Gap of a valence-bond solid of spins 2 and 1

An infinite chain repeats the sites A, B, C, of spins 2, 1, 2. H = Σhᵢ has P(3) on AB, P(3) on BC and P(2) + 3P(3) + P(4) on CA, where P(J) projects two neighbours on total spin J. Bound the bulk gap Δ.

All bounds are rounded outwards (lower ones down, upper ones up). The percentage width comes from the printed bounds, as does the percentage after “at least”, which is rounded down.

The ground state Ω has n = 1, 1, 3 spin-½ singlets on AB, BC, CA, which caps J at 2, 2, 1, and is unique by the AKLT argument. With x = Sᵢ·Sᵢ₊₁:
AB, BC: J = 1, 2, 3 has x = −3, −1, 2, so h = (x + 3)(x + 1)/15
CA: J = 0, 1, 2, 3, 4 has x = −6, −5, −3, 0, 4, so h = −(x + 6)(x + 5)(2x − 9)/90

Upper bounds. The single mode ΣuᵢSᵢᶻΩ is orthogonal to Ω. Sᵢᶻ raises a bond's total spin J by at most 1, so the bond costs K|uᵢ − uᵢ₊₁|², with K the product of the top J's probability, the mean squared matrix element and the first penalty. Correlations are ⟨SᵢᶻSⱼᶻ⟩ = (Sᵢ+1)(Sⱼ+1)/3 times −n/(n+2) for each bond between.
bond | J: probability | squared element | K | −n/(n+2)
AB | 1: 1/2, 2: 1/2 | 2 → 3: 14/45 | 7/45 | −1/3
BC | 1: 1/2, 2: 1/2 | 2 → 3: 14/45 | 7/45 | −1/3
CA | 0: 2/5, 1: 3/5 | 1 → 2: 7/6 | 7/10 | −3/5
For uᵢ = (−1)ⁱ a cell has energy 182/45 and squared norm 104/7, so Δ ≤ 49/180. Multiplying uᵢ by 1, 3, 1 on A, B, C changes these to 70/9 and 216/7, so Δ ≤ 245/972. Optimizing a plane wave that alters Ω's matrix-product tensors on 1, 2, 3, 4 sites (12, 42, 210, 678 parameters, 3 s) gives Δ ≤ 0.252, 0.2259, 0.2248, 0.22467 at a phase per cell of π. On 3 sites, waves with Sᶻ = 0, 1, 2 give 0.2248, 0.2248, 0.556.

On three sites the penalized spins of the two bonds overlap by 6j symbols. The lowest sectors of h₁ + h₂ with several states in which both bonds can be penalized:
sites | total spin | bond spins | overlaps | least nonzero level
ABC | 1 | 3 × 3 | [[1/15]] | 14/15
ABC | 2 | 3 × 3 | [[1/5]] | 4/5
ABC | 3 | 3 × 3 | [[2/5]] | 3/5
ABC | 4 | 3 × 3 | [[2/3]] | 1/3
BCA | 1 | 3 × 2 | [[1/√15]] | 15E² − 30E + 14 = 0, E = (15 − √15)/15
BCA | 2 | 3 × 2,3 | [[√10/5,1/5]] | 25E³ − 125E² + 162E − 42 = 0, E = 0.3445
BCA | 3 | 3 × 2,3,4 | [[2√210/35,√30/10,1/√70]] | 1
BCA | 4 | 3 × 3,4 | [[√30/6,√6/6]] | 3E² − 15E + 13 = 0, E = (15 − √69)/6
CAB has the same least levels as BCA.
Over all sectors, listed or not, the nonzero levels are at least 1/3 on ABC; 0.3445 on BCA and CAB. As H² ≥ Σ(hᵢ + hᵢ₊₁)² − Σhᵢ², and h² is at most its largest weight times h, H² ≥ γH holds with γ, set by CA, equal to 0.3445 + 0.3445 − 3, which is not positive.

Lower bounds. Let εₘ be the least nonzero level of m consecutive terms with open ends. Terms more than 1 apart commute, so their products are ≥ 0, and ‖h‖ ≤ 3. Squaring the block and adding its translates, as Knabe did, then gives Δ ≥ (mεₘ − 3)/(m − 1), which no length below makes positive. More flexibly, a semidefinite program makes Σᵢⱼhᵢhⱼ/(m − |i − j|) − γΣhᵢ/m + Y⊗1 − 1⊗Y ≥ 0 on the block, where Y acts on the excited states of m − 1 terms, within each total spin. Over all translates Y cancels and only distant products are missing, so H² ≥ γH and Δ ≥ γ.
m | largest matrix | εₘ ≥ | its total spin and sites | unknowns in Y | γ | seconds
2 | 3 | 1/3 | 4, ABC | 5 | fails (≈ −0.34) | 0.04
3 | 12 | 0.2873 | 2, BCAB | 51 | 0.144 | 0.2
4 | 48 | 0.2705 | 3, ABCAB | 651 | 0.2203 | 0.8
5 | 135 | 0.2663 | 2, BCABCA | 8510 | 0.22371 | 100
6 | 564 | 0.2491 | 2, BCABCAB | – | not run | 2

What mattered at m = 4. Each version of that inequality is limited by a worst block state (uncertified), whose products at distance 0, 1, … add up to about the best γ, in units of its energy. With Y = 0 it has 16, 34, 34, 16% of its energy on successive terms (averaged over degenerate states), whereas Y forces equal shares, on average over where the block starts.
version | % of its energy in the leading parts of h | products by distance | γ
Y = 0 | CA(2): 37, AB(3): 31, BC(3): 31, CA(3): 1 | 1.0132, −1.0500, 0.1045, 0.0007 | 0.0683
no products beyond distance 1 | AB(3): 34, BC(3): 34, CA(2): 32, CA(3): <1, the rest: <1 | 1.015, −1.016 | none
full | CA(2): 37, AB(3): 31, BC(3): 31, CA(3): 1 | 1.011, −0.891, 0.099, 0.002 | 0.2203

So 0.22371 ≤ Δ ≤ 0.22467, a width of 0.43% of the upper bound. The bound from the best explicit u above is too high by at least 12%.